Weighted cluster bounds for the attractive Hubbard model on the triangular lattice at n = 6/5

Spin-½ electrons move on an infinite two-dimensional lattice. The bond vectors, in the lattice basis, are (1,0), (0,1), (1,1). Each site has six bonds.

  H = −Σ_bonds t T_ij + Σ_sites U d_i,

with T_ij = Σ_σ (c†_iσ c_jσ + h.c.), n_i = n_i↑ + n_i↓ and d_i = n_i↑ n_i↓. Here t = 1 and U = −3. There are n = 6/5 electrons per site, and e is the ground-state energy per site. How well do clusters of 2 to 8 sites, and stars, bound e from below?

Bounds are rounded outwards (lower ones down, upper ones up), and levels are rounded down unless marked “about”. Unless stated otherwise, gaps and percentages come from the printed numbers.

Single bonds. Sharing each site's terms equally among its bonds writes H as a sum of two-site operators h.
  3 per cell: h = −T_12 − 0.5(d_1 + d_2). Its covalent and even ionic singlets form [[0, −2], [−2, −0.5]]. With N = 0 to 4 electrons the lowest levels are 0, −1, −0.25 − 0.25√65 ≥ −2.2656, −1.5 and −1.
A bond holds N = 12/5 on average, and the cheapest mixture has N = 2 and 4, with weights 4/5 and 1/5, so e ≥ 3 × [4/5 × (−2.2656) + 1/5 × (−1)] ≥ −6.0375.

Stars. Give each site its own terms, with μ = −1.2, and half of each of its bonds. Its neighbours then enter through a single orbital 2, with hopping ½√(Σt²).
  Σt² = 6 × 1², so h = −√1.5 T_12 − 3 d_1 + 1.2 n_1, with lowest levels 0, 0.6 − 0.1√186 ≥ −0.7639, −2.1435, 0.3 − 0.1√231 ≥ −1.2199 and −0.6 for N = 0 to 4.
So e ≥ −2.1435 − 1.2 × 1.2 = −3.5835.

Upper bounds come from trial states. Uncorrelated sites, filled at random so as to minimize just the on-site terms, have energy −1.8. A BCS state (on-site pair amplitudes up to 0.27) gives e ≤ −2.8904. Separate strips holding 5/6 of the bonds, in matrix-product states of bond dimension 50, give e ≤ −2.7312. A gap is the distance from a lower bound to −2.8904, relative to the energy −1.8 + 2.8904 = 1.0904 gained over the uncorrelated sites.

Anderson's clusters. Averaging a ground state over the lattice's symmetries keeps its energy and gives equivalent terms equal means. So if a cluster operator h has the same total coefficient, for each type of term, as one cell of H − μ Σ n_i, then e − 1.2μ = ⟨h⟩, which is at least the lowest level λ of h over all sectors of particle number and Sᶻ. Each bound has its own best μ, and a cluster's means refer to a mixture of the lowest states of h with the right density. The table gives the lower bound on e when each total is shared equally, and when the shares are optimized. Sites are named by position, so 10 is the site at (1,0).
row | sites | shape | bonds | largest sector | equal weights | optimized | gap | seconds
(a) | 00 01 11 | triangle | 3 | 9 | −3.8358 | −3.8358 | 87% | <0.1
(b) | 00 01 10 11 | two triangles | 5 | 36 | −3.8556 | −3.6716 | 72% | <0.1
(c) | 00 01 02 11 12 | three triangles | 7 | 100 | −3.8483 | −3.5402 | 60% | 0.2
(d) | 00 01 02 11 12 22 | four triangles | 9 | 400 | −3.7218 | −3.4738 | 54% | 0.4
(e) | 00 01 10 11 12 21 | four triangles | 9 | 400 | −3.7245 | −3.4667 | 53% | 0.6
(f) | 00 01 10 11 12 21 22 | six triangles | 12 | 1225 | −3.4953 | −3.3277 | 40% | 1
(g) | 00 01 02 10 11 12 21 22 | seven triangles | 14 | 4900 | −3.5005 | −3.2935 | 37% | 11
With equal weights (b), (c) and (g) each lose to some smaller cluster. Optimized, (d) with 6 sites beats every equal-weight row.

Number the sites as listed, from 1. Row (b) has bonds 12 13 14 24 34. Its optimized weights, at μ = 0.24, round to
  h = −2.15(T_12 + T_13 + T_24 + T_34)/4 − 0.85 T_14 − 1.67(d_1 + d_4)/2 − 1.33(d_2 + d_3)/2 − 0.63(n_1 + n_4)/2 + 0.39(n_2 + n_3)/2.
With 0, 1, 2, … electrons the lowest levels are about 0.00, −1.76, −3.82, −3.70, −3.959, −3.74, −3.961, −3.56, −3.48. The proved minimum gives e ≥ −3.9608 + 0.24 × 1.2 = −3.6728. A separate certificate, not shown, has less rounded coefficients, and its own minimum over all particle numbers gives −3.6716.

Row (d) has bonds 12 14 23 24 25 35 45 46 56. Its optimized weights, at μ = 0.3, round to
  h = −1.24(T_12 + T_14 + T_23 + T_35 + T_46 + T_56)/6 − 1.76(T_24 + T_25 + T_45)/3 − 0.02(d_1 + d_3 + d_6)/3 − 2.98(d_2 + d_4 + d_5)/3 − 0.27(n_1 + n_3 + n_6)/3 − 0.03(n_2 + n_4 + n_5)/3.
The levels are about 0.00, −1.32, −2.98, −3.16, −3.42, −3.59, −3.834, −3.832, −3.833, −3.72, −3.72, −3.60, −3.60. The proved minimum gives e ≥ −3.8345 + 0.3 × 1.2 = −3.4745. A separate certificate with less rounded coefficients gives −3.4738.

Row (e) has bonds 12 13 14 24 25 34 36 45 46. Its optimized weights, at μ = 0.32, round to
  h = −0.72(T_12 + T_13)/2 − 0.62 T_14 − 0.88(T_24 + T_34)/2 − 0.37(T_25 + T_36)/2 − 0.41(T_45 + T_46)/2 − 0.93 d_1 − 0.91(d_2 + d_3)/2 − 1.23 d_4 + 0.07(d_5 + d_6)/2 + 0.12 n_1 − 0.15(n_2 + n_3)/2 − 0.07 n_4 − 0.22(n_5 + n_6)/2.
The levels are about 0.00, −1.26, −2.86, −3.17, −3.58, −3.69, −3.850, −3.845, −3.851, −3.838, −3.842, −3.70, −3.64. The proved minimum gives e ≥ −3.8512 + 0.32 × 1.2 = −3.4672. A separate certificate with less rounded coefficients gives −3.4667.

Row (f) has bonds 12 13 14 24 25 34 36 45 46 47 57 67. In its certificate, at μ = 0.08, h is the sum over rows of the coefficient times the average of the operators.
operators | equal share | mean at equal shares (uncertified) | optimized coefficient, rounded
T_ij, total −3:
  T_12, T_13, T_25, T_36, T_57, T_67 | 1/2 | 0.72 | −1.11
  T_14, T_24, T_34, T_45, T_46, T_47 | 1/2 | 0.71 | −1.89
d_i, total −3:
  d_1, d_2, d_3, d_5, d_6, d_7 | 6/7 | 0.51 | −1.38
  d_4 | 1/7 | 0.10 | −1.62
n_i, total −0.08:
  n_1, n_2, n_3, n_5, n_6, n_7 | 6/7 | 1.31 | −0.3
  n_4 | 1/7 | 0.55 | 0.22
The levels are about 0.00, −0.94, −2.23, −2.48, −2.82, −3.07, −3.409, −3.37, −3.424, −3.37, −3.423, −3.34, −3.395, −3.25, −3.16. The proved minimum gives e ≥ −3.4239 + 0.08 × 1.2 = −3.3279. A separate certificate with less rounded coefficients gives −3.3277. Equal weights let ⟨n_1⟩ exceed ⟨n_4⟩ by 0.76, and the optimum brings both to about 1.20.

Reweighting (f) gains 0.1676, or 28% of its gap at equal weights. By the unrounded bounds of separate runs, reweighting only n_i gives 59% of that gain, only d_i gives 55% and only T_ij gives under 1%. Reweighting all but n_i gives 98%, all but d_i gives 83% and all but T_ij gives 60%.

The gap 0.4373 of (f) splits among the terms of H by the difference of their uncertified means:
term | coefficient per site | mean in the bound | in the best trial state | part of the gap
T_ij | −3 | 0.6640 | 0.5290 | 0.405
d_i | −3 | 0.4452 | 0.4344 | 0.032

Result: −3.2935 ≤ e ≤ −2.8904, a gap of 37%. The lower bound comes from row (g), by a separate certificate that is not shown.